A one-dimensional cluster A₃B₃ with contact forces

The real line holds three bosons A of mass 1 and three bosons B of mass 5. H = Σpᵢ²/2mᵢ + Σgᵢⱼδ(xᵢ − xⱼ) over 15 pairs (ħ = 1), where g(AA) = 1, g(AB) = −1 and g(BB) = −2. Is A₃B₃ stable, and where is the bottom E of its spectrum?

Decimal bounds, including those on the margin of stability, are rounded outwards (lower ones down, upper ones up). Percentages come from the printed bounds.

A pair of reduced mass μ has the cusp exp(−κ|x|), with κ = −μg: κ(AA) = −1 × 1/2 = −1/2, κ(AB) = 1 × 5/6 = 5/6 and κ(BB) = 2 × 5/2 = 5. So AB is bound at −½ × 5/6 × 1 = −5/12 and B₂ is bound at −½ × 5 × 2 = −5.

Hall–Post: the internal kinetic energy is the sum of the pairs' relative ones with weights (mᵢ + mⱼ)/18, and each weight divides that pair's energy. Dropping the AA repulsion leaves E ≥ −9 × (5/12)/(1/3) − 3 × 5/(5/9) = −153/4 = −38.2500.

Barta: E is at least the least Hψ/ψ of any positive ψ. The product ψ of the 15 cusps cancels every δ, and decays in each gap at the rate a = Σκ of the pairs spanning it. With vᵢ = −∂ᵢ ln ψ/mᵢ, the ten orderings up to reflection have
ordering | a | v | Hψ/ψ = −Σ½mv² | probability, rounded to sum to 1
AAABBB | 3/2, 4, 15/2, 15, 25/2 | −3/2, −5/2, −7/2, −3/2, 1/2, 5/2 | −129/4 | 0.0944
AABABB | 3/2, 4, 79/6, 15, 25/2 | −3/2, −5/2, −11/6, −11/6, 1/2, 5/2 | −367/12 | 0.0538
AABBAB | 3/2, 4, 79/6, 37/3, 25/2 | −3/2, −5/2, −11/6, 1/6, −1/6, 5/2 | −1021/36 | 0.0654
AABBBA | 3/2, 4, 79/6, 37/3, 3/2 | −3/2, −5/2, −11/6, 1/6, 13/6, 3/2 | −307/12 | 0.5451
ABAABB | 3/2, 37/3, 79/6, 15, 25/2 | −3/2, −13/6, −5/6, −11/6, 1/2, 5/2 | −1121/36 | 0.0174
ABABAB | 3/2, 37/3, 79/6, 37/3, 25/2 | −3/2, −13/6, −5/6, 1/6, −1/6, 5/2 | −347/12 | 0.0212
ABABBA | 3/2, 37/3, 79/6, 37/3, 3/2 | −3/2, −13/6, −5/6, 1/6, 13/6, 3/2 | −941/36 | 0.1768
ABBAAB | 3/2, 37/3, 79/6, 37/3, 25/2 | −3/2, −13/6, −1/6, 5/6, −1/6, 5/2 | −347/12 | 0.0212
BAAABB | 25/2, 37/3, 79/6, 15, 25/2 | −5/2, 1/6, −5/6, −11/6, 1/2, 5/2 | −407/12 | 0.0021
BAABAB | 25/2, 37/3, 79/6, 37/3, 25/2 | −5/2, 1/6, −5/6, 1/6, −1/6, 5/2 | −1141/36 | 0.0026
The least value, in BAAABB, proves E ≥ −407/12 ≥ −33.9167. The probabilities go as 1/Πa, and averaging with their unrounded values gives E ≤ −27.0329.

The v need not be a gradient. Squaring ∂ᵢ + mᵢvᵢ proves E ≥ −max Σ½mv² whenever the separation speeds of two neighbours, before and after their exchange, add up to at least −2g: −2 for AA, 2 for AB and 4 for BB. The optimum rounds to this, with v reversed and negated in mirror images.
ordering | v | Σ½mv²
AAABBB | −0.88, −1.88, −2.88, −1.62, 0.38, 2.38 | 27.3846
AABABB | −1.25, −2.25, −1.86, −1.12, 0.4, 2.4 | 27.3887
AABBAB | −1.34, −2.34, −1.9, 0.1, 0.58, 2.41 | 27.37405
AABBBA | −1.59, −2.59, −1.87, 0.13, 2.13, 2.3 | 27.38985
ABAABB | −1.64, −2.05, −0.44, −1.44, 0.37, 2.37 | 27.36915
ABABAB | −1.74, −2.13, −0.57, 0.12, 0.31, 2.4 | 27.50255
ABABBA | −1.98, −2.13, −0.85, 0.15, 2.15, 2.06 | 27.398
ABBAAB | −1.8, −2.13, −0.13, 1.18, 0.18, 2.33 | 27.28915
BAAABB | −2.17, 0.24, −0.76, −1.76, 0.32, 2.32 | 27.35065
BAABAB | −2.29, 0.1, −0.9, 0.1, 0.02, 2.35 | 27.3517
In AABBBA, for instance, AA has 2 × (−1) = −2, AB has 0.72 + 1.28 = 2 with ABABBA, BB has 2 × 2 = 4 and BA has 0.17 + 1.83 = 2 with AABBAB. Hence E ≥ −27.50255.

For an upper bound, let the rate in a gap depend freely on the two groups that it separates: a = 1.8 for A–A₂B₃, 12.2 for B–A₃B₂, 4.2 for A₂–AB₃, 12.6 for AB–A₂B₂, 14.6 for B₂–A₃B, 7 for A₃–B₃ and 13.4 for A₂B–AB₂.
ordering | probability, rounded to sum to 1 | v | Σ½mv² | contacts Σga
AAABBB | 0.1215 | −1.8, −2.4, −2.8, −1.52, 0.48, 2.44 | 29.66 | 1.8 + 4.2 − 7 − 29.2 − 24.4 = −54.6
AABABB | 0.0635 | −1.8, −2.4, −1.84, −1.2, 0.48, 2.44 | 29.14 | 1.8 − 4.2 − 13.4 − 14.6 − 24.4 = −54.8
AABBAB | 0.0735 | −1.8, −2.4, −1.84, 0.16, 0.4, 2.44 | 27.99 | 1.8 − 4.2 − 26.8 − 12.6 − 12.2 = −54
AABBBA | 0.4984 | −1.8, −2.4, −1.84, 0.16, 2.16, 1.8 | 26.31 | 1.8 − 4.2 − 26.8 − 25.2 − 1.8 = −56.2
ABAABB | 0.0212 | −1.8, −2.16, −0.8, −1.2, 0.48, 2.44 | 29.78 | −1.8 − 12.6 + 13.4 − 14.6 − 24.4 = −40
ABABAB | 0.0245 | −1.8, −2.16, −0.8, 0.16, 0.4, 2.44 | 28.63 | −1.8 − 12.6 − 13.4 − 12.6 − 12.2 = −52.6
ABABBA | 0.1662 | −1.8, −2.16, −0.8, 0.16, 2.16, 1.8 | 26.95 | −1.8 − 12.6 − 13.4 − 25.2 − 1.8 = −54.8
ABBAAB | 0.0245 | −1.8, −2.16, −0.16, 0.8, 0.4, 2.44 | 28.63 | −1.8 − 25.2 − 13.4 + 12.6 − 12.2 = −40
BAAABB | 0.0031 | −2.44, −0.4, −0.8, −1.2, 0.48, 2.44 | 31.46 | −12.2 + 12.6 + 13.4 − 14.6 − 24.4 = −25.2
BAABAB | 0.0036 | −2.44, −0.4, −0.8, 0.16, 0.4, 2.44 | 30.31 | −12.2 + 12.6 − 13.4 − 12.6 − 12.2 = −37.8
The unrounded entries give E ≤ −27.1853, and sums of 3, 8 and 24 such functions, which lack in–out correlation between identical particles, give −27.1975, −27.2041 and −27.2068 (1.1 s).

Against E ≤ −27.2068, relative gaps are 41% for Hall–Post, 25% for Barta and 0.67% for the unrounded v, whose bound is −27.3882 (40 ms). Dropping the AA repulsion lowers that to −30.365. Uncertified, the optimum's multipliers (and the trial state) give probability 0.442 (0.491) to AABBBA, 0.146 (0.167) to ABABBA and 0.173 (0.126) to AAABBB, the trial state's three likeliest orderings, while ⟨δ⟩ is 0.74 (0.85) for AA, 1.75 (1.75) for AB and 6.87 (6.87) for BB.

The same bound on the fragments gives thresholds of at least −25.8294 for A + A₂B₃, at least −23.4388 for A₂ + AB₃, −20 for A₃ + B₃, at least −7.9944 for B + A₃B₂, at least −7.9017 for AB + A₂B₂, at least −7.1786 for A₂B + AB₂ and at least −5.7264 for B₂ + A₃B. So A₃B₃ is stable, by at least 1.3774, or about 5.1% of |E|.